Rydberg blockade on a king's graph with vacancies (41 atoms), at detuning Δ = 0.5

41 atoms sit on a square grid of spacing 1 (dots are empty):
  1  2  3  4  5  6  7
  8  9  . 10 11 12 13
 14 15 16  . 17  . 18
 19 20 21  . 22 23  .
 24 25 26 27 28 29 30
 31 32  . 33  . 34 35
  . 36 37 38 39 40 41
A radius of 1.6 blockades 103 pairs. No such pair may be doubly excited. In units of half the Rabi frequency, H = −Σ σˣᵢ − Δk on the allowed configurations, where k counts excited atoms and Δ = 0.5. Bound the lowest energy E₀.

Bounds, including those on Hψ/ψ, ⟨k⟩ and the cliques' levels, are rounded outwards (lower ones down, upper ones up). Widths come from the printed bounds.

Keeping the blockade only inside the cliques {1,2,8,9}, {3}, {4,5,10,11}, {6,7,12,13}, {14,15,19,20}, {16}, {17}, {18}, {21,26,27}, {22,23,28,29}, {24,25,31,32}, {30}, {33,38,39}, {34,35,40,41}, {36,37} enlarges the space, which can only lower the energy. Each clique is then a superatom whose drive grows as √size, with lowest level −(0.5 + √(0.25 + 4×4))/2 > −2.266, −(0.5 + √(0.25 + 4×3))/2 = −2, −(0.5 + √(0.25 + 4×2))/2 > −1.687 and −(0.5 + √(0.25 + 4×1))/2 > −1.281, so E₀ ≥ −7×2.266 − 2×2 − 1.687 − 5×1.281 = −27.954. Keeping it inside the larger parts {1…20} and {21…41}, with 2238 and 2844 states, certified diagonalization gives E₀ ≥ −11.553 − 11.424 = −22.977.

Off-diagonal elements are ≤ 0, so E₀ ≥ min Hψ/ψ for any ψ > 0 (Barta). The N(k) configurations with k excitations leave at most F(k) atoms free to be excited. Take ψ = 0.7ᵏ. Then Hψ/ψ (last column) is lowest for an excited set that leaves the most free:
k | N | F | −k/0.7 − 0.5k − 0.7F ≥
0 | 1 | 41 | −28.7
1 | 41 | 37 | −27.83
2 | 717 | 35 | −28.36
3 | 7022 | 31 | −27.49
4 | 42,575 | 29 | −28.02
5 | 167,127 | 26 | −27.85
6 | 432,877 | 24 | −28.38
7 | 743,498 | 20 | −27.5
8 | 845,683 | 18 | −28.03
9 | 637,014 | 15 | −27.86
10 | 319,994 | 13 | −28.39
11 | 107,634 | 10 | −28.22
12 | 23,689 | 7 | −28.05
13 | 3216 | 4 | −27.88
14 | 237 | 2 | −28.4
15 | 7 | 0 | −28.93
So this ψ gives E₀ ≥ −28.93. From above, ψ = 0.6ᵏ weights the rows by N×0.36ᵏ, mostly k = 2 (2.3%), k = 3 (8.2%), k = 4 (17.9%), k = 5 (25.2%), k = 6 (23.5%), k = 7 (14.6%), k = 8 (6.0%) and k = 9 (1.6%). The unrounded weights give ⟨k⟩ ≥ 5.3588, so E₀ ≤ −(0.5 + 2/0.6)⟨k⟩ ≤ −20.54.

Now let ψ be any function of k. Barta gives E₀ ≥ −28.01 if every ratio r(k) = ψ(k+1)/ψ(k) has F(k)r(k) ≤ 28.01 − 0.5k − k/r(k−1). Rounding each down:
  r(0) = 28.01/41 → 0.6831
  r(1) = (28.01 − 0.5 − 1/0.6831)/37 → 0.7039
  r(2) = (28.01 − 1 − 2/0.7039)/35 → 0.6905
  r(3) = (28.01 − 1.5 − 3/0.6905)/31 → 0.715
  then 0.7039, 0.7079, 0.6889, 0.7174, 0.7143, 0.7273, 0.7123, 0.7067, 0.7185, 0.8541, 2.3092
and finally 28.01 − 7.5 − 15/2.3092 ≈ 14 ≥ 0. This is a tridiagonal eigenproblem with squared off-diagonals (k+1)F(k) = 41, 74, 105, 124, 145, 156, 168, 160, 162, 150, 143, 120, 91, 56, 30. Rayleigh's upper bound replaces F(k) by its mean (k+1)N(k+1)/N(k), giving 41, 70.0, 88.1, 97.0, 98.1, 93.2, 84.2, 72.8, 61.0, 50.2, 40.7, 31.7, 22.9, 14.4, 6.65.

Barta's and Rayleigh's bounds, each optimized separately, with parameters counted after symmetry and widths relative to the 13.1 that driving provably gains below −7.5:
  ψ(k), from the two tridiagonal eigenvalues (15 parameters): [−28.01, −20.60], 57%
The larger parts do better from below, and narrow that to [−22.977, −20.60], 18%.

Elsewhere ψ(k) gives [−8.73, −7.99] at Δ = −4, [−24.07, −18.09] at Δ = 0, [−42.84, −33.77] at Δ = 2 and [−301.50, −300.33] at Δ = 20. For large Δ the ends approach −15Δ − 30/Δ and −15Δ − 6.65/Δ.